Two qubits with YY coupling, and one mode with transverse coupling

With Pauli matrices X, Y, Z and an untruncated oscillator a, in units of a's quantum,
H = 0.5(Z₁ + Z₂) + 0.5Y₁Y₂ + a†a + (X₁ − X₂)(a + a†).
Bound the ground energy E from below, by sums of squares and by constraints on the ground state's moments.

Bounds are rounded outwards (lower ones down, upper ones up). Gaps and percentages come from the printed numbers, unless stated otherwise.

H is real and commutes with Z₁Z₂(−1)^(a†a) and the relabelling (2 → 1, 1 → 2, a → −a). A Ritz state with up to 20 quanta gives E ≤ −4.083388, which is S ≈ 2.97 below the uncoupled level at −1.118. Dropping the square A†A with A = X₁ − X₂ + a leaves −2 + 0.5(Z₁ + Z₂) + 2X₁X₂ + 0.5Y₁Y₂, so E ≥ −4.5000, a gap of 0.14 S.

Any other squares A†A may be dropped too, if what remains acts on the qubits alone. Letting A combine a, a† and qubit operators of the same symmetry gives −4.1636, closing 81% of that gap. Further terms in A, the best pair first, with the runners-up in brackets:
Z₁Z₂a and Z₁Z₂a†: −4.1012, 96% closed (in their place, the pair with Y₁Y₂a would reach about −4.1018 and that with X₁X₂a −4.1628).

Rounded, such a certificate is H = R + Σ Qᵢⱼvᵢ†vⱼ, with Q positive semidefinite and given by its lower triangle:
v = (X₁ − X₂, i(Y₁ − Y₂), X₁Z₂ − Z₁X₂, i(Y₁Z₂ − Z₁Y₂), a, a†, Z₁Z₂a, Z₁Z₂a†),
Q = [0.508; −0.08, 0.154; 0.026, −0.146, 0.154; −0.068, 0.026, −0.08, 0.508; 0.484, −0.029, −0.029, −0.016, 0.489; 0.016, −0.029, 0.029, −0.016, 0, 0.011; −0.016, −0.029, −0.029, 0.484, 0.01, 0, 0.489; −0.016, 0.029, −0.029, 0.016, 0, −0.01, 0, 0.011].
Expanding reproduces H's terms with oscillators, here up to adjoints and relabelling:
X₁a: 0.484 + 0.016 + 0.484 + 0.016 = 1
a†a: 0.489 + 0.011 + 0.489 + 0.011 = 1
iY₁a: 0.029 − 0.029 + 0.029 − 0.029 = 0
X₁Z₂a: −0.029 + 0.029 − 0.029 + 0.029 = 0
iY₁Z₂a: 0.016 − 0.016 + 0.016 − 0.016 = 0
Z₁Z₂a†a: 2·0.01 − 2·0.01 = 0
What remains is R = −2.67 + 0.076(Z₁ + Z₂) + 1.448X₁X₂ + 0.844Y₁Y₂ − 0.836Z₁Z₂, whose lowest eigenvalue gives E ≥ −4.129. This short version closes 89% of the first gap.

Allowing every A that is linear in the oscillator is the same as minimizing ⟨H⟩ over moments of degree 2 with all ⟨A†A⟩ ≥ 0, and gives −4.1012. An eigenstate also has ⟨[H, O]⟩ = 0, which that optimum violates. Of the most violated cases, these four gain most, with shares from unrounded bounds:
[H, X₁a] = −1 + X₁X₂ − X₁a + iY₁a − iZ₁Y₂a has the mean 0.076. Imposed alone, it closes 35% of what is left.
[H, X₁X₂a²] = 2(X₁a − X₂a) − 2X₁X₂a² + i(X₁Y₂a² + Y₁X₂a²) has the mean −0.11. Imposed alone, it closes 2.5% of what is left.
[H, X₁Z₂a] = −Z₂ + iX₁Y₂ − X₁Z₂a + iY₁Z₂a + 2i(X₁Y₂a² + X₁Y₂a†a) has the mean −0.0095. Imposed alone, it closes under 1% of what is left.
[H, iY₁Z₂a] = −Y₁Y₂ − Z₁Z₂ − X₂a + X₁Z₂a − iY₁Z₂a − 2(Y₁Y₂a² + Y₁Y₂a†a + Z₁Z₂a² + Z₁Z₂a†a) has the mean 0.076. Imposed alone, it closes under 1% of what is left.
A ground state has ⟨O†[H, O]⟩ ≥ 0 as well, since O cannot lower its energy. One case limits the fourth moment:
O = a²: ⟨2(X₁a†²a − X₂a†²a) + 2a†²a²⟩ ≤ 0.

In the table O runs over the products whose commutator fits the degree, and ⟨Oᵢ†[H, Oⱼ]⟩ is a positive matrix.
constraints | moments | lower bound | gap/S | time
degree 2: squares | 19 | −4.1012 | 0.0060 | 8 ms
and [H, O] | 19 | −4.08367 | 9.5e-5 | 10 ms
and O†[H, O] | 19 | −4.08367 | 9.5e-5 | 20 ms
degree 4: squares alone | 44 | −4.1012 | 0.0060 | 20 ms
and O†[H, O] for O = a² | 44 | −4.0851 | 5.8e-4 | 20 ms
and [H, O] | 44 | −4.083470 | 2.8e-5 | 20 ms
and O†[H, O] | 44 | −4.083443* | 1.9e-5 | 50 ms
*Proved, but the solver was too inaccurate to tell whether these constraints give more.
Squares of degree 4 alone gain nothing, as their quartic terms cannot cancel. The solver's residuals are bounded with the ground state's ‖aᵏψ‖ ≤ 2ᵏ, which follows from taking those powers for O. Maximizing ⟨H⟩ under the last row's constraints gives E ≤ −4.083332 with no trial state.

With ⟨H⟩ held below the Ritz bound, the sixth row encloses these moments of the equal mixture of ground states:
moment | first row's optimum (uncertified) | proved
⟨Z₁⟩ | −0.109 | [−0.134, −0.131]
⟨Y₁Y₂⟩ | −0.124 | [−0.070, −0.066]
⟨X₁a⟩ | −1.954 | [−1.956, −1.954]
⟨a²⟩ | 3.907 | [3.908, 3.912]
⟨a†a⟩ | 3.884 | [3.900, 3.907]